Spin-1 Ising chain, with J₁, J₂, K₁, L, D and h

An infinite chain has spins S = 0 or ±1. The energy is the sum over i of w = J₁Sᵢ₋₁Sᵢ + J₂Sᵢ₋₂Sᵢ + K₁Sᵢ₋₁²Sᵢ² + LSᵢ₋₂Sᵢ₋₁²Sᵢ + DSᵢ² − hSᵢ. Bound the least energy per site, E₀, over all sequences, for (J₁, J₂, K₁, L, D, h) = (3, 3, 3, 1, −1, 4), (5, 8, 8, 3, 5, 20) and (−4, 7, −1, −2, 4, 3).

A sequence is a walk v → v′ on 9 states, the last two symbols, and w(x) is the cost of appending x. For any function u, u(v′) − u(v) telescopes, so E₀ ≥ min [w + u(v′) − u(v)] over all steps. Any cycle's mean cost is an upper bound, and the best u reaches the minimum mean cycle.

For (3, 3, 3, 1, −1, 4), no step is cheaper than appending + to −−, so E₀ ≥ −3 − 3 + 3 − 1 − 1 − 4 = −9. Let fₖ(v) = min [w + fₖ₋₁(v′)], with f₀ = 0, be the least cost of k steps from v.

v | w(+) | w(0) | w(−) | f₁ | f₂ | f₃ | f₄ | f₅ | f₆
++ | 5 | 0 | −1 | −1 | −2 | −9 | −9 | −11 | −14
+0 | −2 | 0 | 0 | −2 | −5 | −8 | −9 | −10 | −17
+− | −1 | 0 | 5 | −1 | −8 | −8 | −10 | −13 | −16
0+ | 1 | 0 | 3 | 0 | −2 | −5 | −8 | −9 | −10
00 | −5 | 0 | 3 | −5 | −5 | −7 | −10 | −13 | −14
0− | −5 | 0 | 9 | −5 | −8 | −9 | −10 | −17 | −17
−+ | −3 | 0 | 7 | −3 | −4 | −5 | −12 | −12 | −14
−0 | −8 | 0 | 6 | −8 | −8 | −10 | −13 | −16 | −17
−− | −9 | 0 | 13 | −9 | −12 | −13 | −14 | −21 | −21

Cutting the walk into free pieces of k steps gives E₀ ≥ min fₖ/k = −9, −6, −13/3, −7/2, −21/5, −7/2. Karp's algorithm finds the cycle (++−0+0−), which gives E₀ ≤ −17/7, leaving gaps of 43%, 23%, 12%, 6.9%, 11%, 6.9%. Gaps are relative to the full range of the energy per site, from the minimum to the maximum mean cycle, 108/7. Take u = min [fₖ + (17/7)k] over k = 0 to 6. Then no excess Δ = w + u(v′) − u(v) + 17/7 is negative:

v | u | Δ(+) | Δ(0) | Δ(−)
++ | −12/7 | 52/7 | 12/7 | 0
+0 | −17/7 | 20/7 | 16/7 | 0
+− | −22/7 | 16/7 | 0 | 12/7
0+ | 0 | 12/7 | 0 | 16/7
00 | −18/7 | 0 | 17/7 | 22/7
0− | −34/7 | 0 | 12/7 | 52/7
−+ | −16/7 | 0 | 16/7 | 60/7
−0 | −39/7 | 0 | 38/7 | 64/7
−− | −62/7 | 0 | 40/7 | 108/7

Δ vanishes along 0− → −+ → ++ → +− → −0 → 0+ → +0 → 0−, which repeats (++−0+0−), so E₀ = (3K₁ + 5D − J₁ − 4J₂ − 2L − h)/7 = −17/7. No other cycle ties. A cheapest fault, …(++−0+0−) ++0− (++−0+0−)…, pays 12/7 on ++ → +0. Now vary h ≥ 0 alone. As E₀ is concave, certificates at the crossings and limits (not shown) prove the whole table.

a ground state | E₀ | range
(++−−) | −2 | 0 ≤ h ≤ 1
(++−0+0−) | (−13 − h)/7 | 1 ≤ h ≤ 8
(++0) | (7 − 2h)/3 | 8 ≤ h ≤ 20
(+) | 9 − h | h ≥ 20

For (5, 8, 8, 3, 5, 20), no step is cheaper than appending + to −0, so E₀ ≥ −8 + 5 − 20 = −23.

v | w(+) | w(0) | w(−) | f₁ | f₂ | f₃ | f₄
++ | 9 | 0 | 17 | 0 | −7 | −15 | −17
+0 | −7 | 0 | 17 | −7 | −15 | −17 | −22
+− | −1 | 0 | 27 | −1 | −23 | −25 | −30
0+ | −2 | 0 | 28 | −2 | −7 | −15 | −17
00 | −15 | 0 | 25 | −15 | −17 | −22 | −30
0− | −12 | 0 | 38 | −12 | −25 | −25 | −32
−+ | −13 | 0 | 39 | −13 | −13 | −20 | −28
−0 | −23 | 0 | 33 | −23 | −25 | −30 | −38
−− | −23 | 0 | 49 | −23 | −36 | −36 | −43

So E₀ ≥ min fₖ/k = −23, −18, −12, −43/4. Karp's algorithm finds the cycle (+00), which gives E₀ ≤ −5, leaving gaps of 33%, 24%, 13%, 11%. Gaps are relative to the full range, 54. Take u = min [fₖ + 5k] over k = 0 to 4. Then no excess Δ = w + u(v′) − u(v) + 5 is negative:

v | u | Δ(+) | Δ(0) | Δ(−)
++ | 0 | 14 | 0 | 9
+0 | −5 | 3 | 0 | 12
+− | −13 | 9 | 0 | 19
0+ | 0 | 3 | 0 | 20
00 | −10 | 0 | 5 | 25
0− | −15 | 0 | 2 | 32
−+ | −8 | 0 | 8 | 39
−0 | −18 | 0 | 13 | 41
−− | −26 | 0 | 13 | 54

Δ vanishes along 00 → 0+ → +0 → 00, which repeats (+00), so E₀ = (D − h)/3 = −5. No other cycle ties. A cheapest fault, …(+00) ++00 (+00)…, pays 3 on 0+ → ++. Now vary h ≥ 0 alone.

a ground state | E₀ | range
(+0−0) | −3/2 | 0 ≤ h ≤ 19/2
(+00) | (5 − h)/3 | 19/2 ≤ h ≤ 49/2
(++00) | (23 − 2h)/4 | 49/2 ≤ h ≤ 55/2
(++0) | (31 − 2h)/3 | 55/2 ≤ h ≤ 56
(+) | 29 − h | h ≥ 56

For (−4, 7, −1, −2, 4, 3), no step is cheaper than appending + to −+, so E₀ ≥ −4 − 7 − 1 + 2 + 4 − 3 = −9.

v | w(+) | w(0) | w(−) | f₁ | f₂ | f₃ | f₄
++ | 1 | 0 | 5 | 0 | 0 | −1 | −8
+0 | 8 | 0 | 0 | 0 | 0 | −6 | −10
+− | 9 | 0 | −3 | −3 | −6 | −13 | −13
0+ | −4 | 0 | 10 | −4 | −4 | −4 | −6
00 | 1 | 0 | 7 | 0 | −3 | −3 | −3
0− | 4 | 0 | 2 | 0 | −6 | −10 | −10
−+ | −9 | 0 | 15 | −9 | −9 | −9 | −10
−0 | −6 | 0 | 14 | −6 | −10 | −10 | −10
−− | −1 | 0 | 7 | −1 | −10 | −10 | −10

So E₀ ≥ min fₖ/k = −9, −5, −13/3, −13/4. Karp's algorithm finds the cycle (++−−), which gives E₀ ≤ −2, leaving gaps of 50%, 21%, 17%, 8.9%. Gaps are relative to the full range, 14. Take u = min [fₖ + 2k] over k = 0 to 4. Then no excess Δ = w + u(v′) − u(v) + 2 is negative:

v | u | Δ(+) | Δ(0) | Δ(−)
++ | 0 | 3 | 0 | 0
+0 | −2 | 10 | 4 | 0
+− | −7 | 11 | 3 | 0
0+ | −2 | 0 | 2 | 7
00 | 0 | 1 | 2 | 5
0− | −4 | 3 | 0 | 2
−+ | −7 | 0 | 7 | 17
−0 | −6 | 0 | 8 | 18
−− | −6 | 0 | 2 | 9

Δ vanishes along −− → −+ → ++ → +− → −−, which repeats (++−−), so E₀ = K₁ + D − J₂ − L = −2. Other cycles, such as (++0−0), have no excess either. In all, 9 steps on 8 states lie on such cycles. The largest eigenvalue of their adjacency matrix is the root 1.1673 of x⁵ − x − 1, whose logarithm, 0.155, is the residual entropy per site. Now vary L alone.

a ground state | E₀ | range
(+) | 3 + L | L ≤ −5
(++0−0) | −2 | −5 ≤ L ≤ −2
(++−−) | −4 − L | L ≥ −2